Relaxation rate of a birth–death process with pairwise autocatalysis

A count n = 0, 1, 2, … rises by one at rate b(n) = 8 + 3n + 0.5n(n − 1) (inflow + division + pairwise autocatalysis) and falls by one at rate d(n) = 6n + 0.5n(n − 1) + 0.02n(n − 1)(n − 2) (decay + pairwise competition + three-body loss). Bound the generator's gap Δ, with no cut-off on n.

Bounds are rounded outwards (lower ones down, upper ones up), and the constant B in Hardy's inequality is rounded up. Percentages come from the printed bounds.

For any observable f, the differences f(n+1) − f(n) decay under a tridiagonal matrix whose row n is −d(n), a(n) = b(n) + d(n+1), −b(n+1). Constants drop out, so its lowest level is Δ. A positive trial vector with successive ratios v(n) gives Chen's Barta-type bound Δ ≥ inf κ(n), κ = a(n) − d(n)/v(n−1) − b(n+1)v(n).
With v = 1, κ = 0.06n² − 0.06n + 3, and runs 3, 3, 3.12, 3.36, 3.72, 4.2, …. Its least value is at n = 0, so Δ ≥ 3.

From π(n+1)/π(n) = b(n)/d(n+1), the equilibrium π runs 0.1774, 0.2366, 0.2002, 0.1422, 0.0933, 0.0589, 0.0364, 0.0222, 0.0134, 0.0080, 0.0048, 0.0028, …, with median 2. Hardy's inequality gives Δ ≥ 1/(4B), where B is the largest product of a tail's probability and the resistance Σ1/(πb) between it and the median. From the unrounded π, the largest on each side are 0.1774 × 1.089 for n ≤ 0 and 0.2436 × 0.6847 for n ≥ 4. So Δ ≥ 1/(4 × 0.194) ≥ 1.28.

To force κ ≥ x, take p(n) = b(n+1)v(n) from the pivots p(n) = a(n) − x − b(n)d(n)/p(n−1):
n | b | d | a | p at x = 3.8, rounded down | at 3.81, up
0 | 8 | 0 | 14 | 10.2 | 10.19
1 | 11 | 6 | 24 | 13.729 | 13.714
2 | 15 | 13 | 36.12 | 18.116 | 18.091
3 | 20 | 21.12 | 50.48 | 23.363 | 23.322
4 | 26 | 30.48 | 67.2 | 29.479 | 29.411
5 | 33 | 41.2 | 86.4 | 36.479 | 36.363
6 | 41 | 53.4 | 108.2 | 44.381 | 44.181
7 | 50 | 67.2 | 132.72 | 53.211 | 52.86
8 | 60 | 82.72 | 160.08 | 63.006 | 62.377
9 | 71 | 100.08 | 190.4 | 73.822 | 72.675
10 | 83 | 119.4 | 223.8 | 85.755 | 83.627
11 | 96 | 140.8 | 260.4 | 98.978 | 94.958
12 | 110 | 164.4 | 300.32 | 113.81 | 106.07
13 | 125 | 190.32 | 343.68 | 130.84 | 115.59
14 | 141 | 218.68 | 390.6 | 151.13 | 120.04
15 | 158 | 249.6 | 441.2 | 176.45 | 108.86
16 | 176 | 283.2 | 495.6 | – | 33.925
17 | 195 | 319.6 | 553.92 | – | −1286.9
As p(15) ≥ b(16), continue with v = 1. Then κ(16 + j) − 3.8 ≥ 0.06j² + 1.86j + 13.6 ≥ 0, so Δ ≥ 3.8. The pivot −1286.9 shows that a finite block has a level at or below 3.81, so Δ ≤ 3.81.

The same two tests, with x optimized:
pivots kept | tail v | Δ ≥ | Δ ≤ | width over the best upper bound | seconds
4 | 1 | 3.13 | 6.12 | 79% | 0.04
7 | 1 | 3.47 | 4.52 | 28% | 0.04
11 | 1 | 3.742 | 3.94 | 5.2% | 0.05
14 | 1 | 3.792 | 3.835 | 1.1% | 0.05
18 | 1 | 3.8031 | 3.8075 | 0.12% | 0.05
21 | 1 | 3.80400 | 3.80463 | 0.017% | 0.05
25 | 1 | 3.80412 | 3.80417 | 0.0013% | 0.05

So 3.80412 ≤ Δ ≤ 3.80417, a width of 0.0013% of the upper bound. Hardy reaches 34% of that bound, and v = 1 reaches 79%. The test function n has ⟨b⟩/Var n ≈ 19.4/4.87, about 1.05 times that bound (uncertified).